Delsarte–Yudin and Cohn–Woo three-point bounds for 6 particles on the sphere S³ with the Coulomb repulsion 1/r

N = 6 classical particles lie on the unit sphere in ℝ⁴, and r is the chord between two. The energy E sums 1/r over all 15 pairs, and E₀ is its minimum.

Bounds are rounded outwards (lower ones down, upper ones up). The percentages that pairs and triples leave or close come from the printed bounds, and shares of the slack are rounded so that they add up.

With t = x·y = 1 − r²/2, a pair has f(t) = 1/(2 − 2t)^(1/2). The zonal polynomials of S³ are P₁ = t, P₂ = (4t² − 1)/3, P₃ = 2t³ − t, P₄ = (16t⁴ − 12t² + 1)/5, … By the addition theorem, each structure factor S_k = 1 + (1/3) Σ_pairs P_k(t) is a sum of squares. For h = Σ c_k P_k,
E = 18 c₀ − 3 h(1) + Σ_pairs (f − h) + 3 Σ_(k≥1) c_k S_k,
so E₀ ≥ 18 c₀ − 3 h(1) if h ≤ f and c₁, c₂, … ≥ 0.

Where should h touch f? The uniform moments are ⟨t^j⟩ = 0, 1/4, 0, … If S₁ to S_m vanished, a particle's 5 partners would have Σ t^j = 6⟨t^j⟩ − 1 = −1, 1/2, −1, … up to j = m. Rule m, the Gauss or Radau quadrature for these sums, puts w partners at each root t of a polynomial. As f's derivatives are nonnegative, its Hermite interpolant there is an h ≤ f. Each has c_k ≥ 0, and proves E₀ ≥ 3 Σ w f. The last column is the rule's own 1 + Σ w P_(m+1)(t), which no real configuration can make negative. All entries are calculated from the unrounded t and w.
m | polynomial | t (w) | f(t) | lower bound | S_(m+1)
1 | 5t + 1 | −1/5 (5) | 0.6455 | 9.682 | −0.40
2 | (t + 1)(8t + 1) | −1 (0.43), −1/8 (4.57) | 0.5000, 0.6667 | 9.7857 | 1.1
At m = 3, 2t² + 6t + 1 has a root outside (−1, 1). Rule 2 has S₄ = 2.2, S₅ = 0.047, S₆ = 1.0, S₇ = 1.1, S₈ = 1.6, and nothing negative up to k = 14, so by duality those degrees add nothing.

For an explicit h of degree 2, round the nodes to −1, −0.1, −0.1 (doubled where h is tangent). Calculated unrounded and shown to 6 decimals, f's divided differences are
order 0: 0.5, 0.6742, 0.6742
order 1: 0.193555, 0.306454
order 2: 0.125443
h = 0.5 + 0.193555(t + 1) + 0.125443(t + 1)(t + 0.1)
= 0.7061 + 0.331543t + 0.125443t²
= 0.737461 + 0.331543 P₁ + 0.094083 P₂.
Here f − h = (t + 1)(t + 0.1)² f⁽³⁾(ξ)/6 ≥ 0, h(1) = 1.16309 and E₀ ≥ 9.785.

Could real particles follow rule 2? Call its shells A, B. The polynomials ℓ_a = Σ ℓ_ak P_k that are 1 on shell a and 0 on the others are −0.1429 − 1.1429 P₁, 1.1429 + 1.1429 P₁. Sums of their products would be uniform averages, so a pair in shell c, at t, would carry 6 Σ ℓ_ak ℓ_bk P_k(t)/n_k − ℓ_a(1)δ_bc − ℓ_b(1)δ_ac triangles with the other sides a and b, where n_k = 1, 4 counts harmonics. The table uses the unrounded t and ℓ.
ab on c | Gram determinant | count
AA on A | −4 | 0.735
AB on A | −1.266 | −1.306
BB on A | −0.063 | 5.878
AA on B | −1.266 | −0.122
AB on B | −0.063 | 0.551
BB on B | 0.949 | 3.02
The count is negative for AB on A and AA on B. The count is positive, although a negative determinant forbids the triangle, for AA on A, BB on A and AB on B.

For three distinct particles x, y, z let u = x·y, v = x·z, p = y·z − uv and q = (1 − u²)(1 − v²). The zonal polynomials of the azimuths about x become Q₀ = 1, Q₁ = p, Q₂ = (3p² − q)/2, Q₃ = (5p³ − 3pq)/2, Q₄ = (35p⁴ − 30p²q + 3q²)/8, Q₅ = (63p⁵ − 70p³q + 15pq²)/8, … Averaged over triples, M_k[i, j] = 4⟨u^i v^j Q_k⟩ + ⟨u^(i+j) (1 − u²)^k⟩ is positive semidefinite, by the same addition theorem, and the Gram determinant requires q ≥ p². A semidefinite program adds this up to total degree D, and interval arithmetic verifies its bound.
D | moments | nearest shells t (w) with w > 0.06, uncertified | lower bound | seconds
4 | 10 | −1 (0.4), −0.36 (1.1), −0.07 (3.6) | 9.8087 | 0.06
6 | 22 | −1 (0.1), −0.78 (0.6), −0.18 (2.5), 0.01 (1.8) | 9.81864 | 0.08
8 | 40 | −0.98 (0.2), −0.43 (1.8), −0.18 (0.2), −0.0007 (2.8) | 9.82543 | 0.1
10 | 66 | −1 (0.2), −0.58 (0.1), −0.42 (1.8), −0.01 (2.8), 0.06 (0.1) | 9.82607 | 1.0
12 | 101 | −1 (0.2), −0.51 (0.4), −0.4 (1.5), −0.005 (2.9) | 9.82620 | 2.6
14 | 146 | −1 (0.1), −0.5 (0.7), −0.4 (1.2), −0.07 (0.2), −0.0001 (2.7) | 9.82639 | 5.8

The best of 1000 numerical descents has, numerically, the same distances around every particle. Its pairs lie at t = −1/2 (×6), 0 (×9), where f = 0.5774, 0.7071. Its verified energy gives 9.82639 ≤ E₀ ≤ 9.82807. Random positions average 12.732, so the correlation energy (the amount that the upper bound saves) is 2.904. Pairs alone leave 1.5% of the correlation energy. Triples close 54.3% of that at D = 4, 77.7% at D = 6, 93.8% at D = 8, 95.3% at D = 10, 95.6% at D = 12 and 96.0% at D = 14, leaving 0.058%.

At D = 6 the gain over pairs (uncertified) falls to 24% without M₁ and 31% without M₂. It stays above 95% without any one of q ≥ p², M₀ and M₃. At D = 14, S₁ to S₄ are 0, 0.022, 1.4, 1.5 in the relaxed optimum (where 0 means under 10⁻⁴) and 0, 0, 1.5, 1.2 in the trial. On the trial, the certificate's slack comes from M₂ (62%), M₄ (20%), penalized triangles (16%) and smaller terms (2%). No pair's slack can exceed the gap, so interval bounds on it show that a ground state has every r in [0.52, 0.69] or [0.72, 2].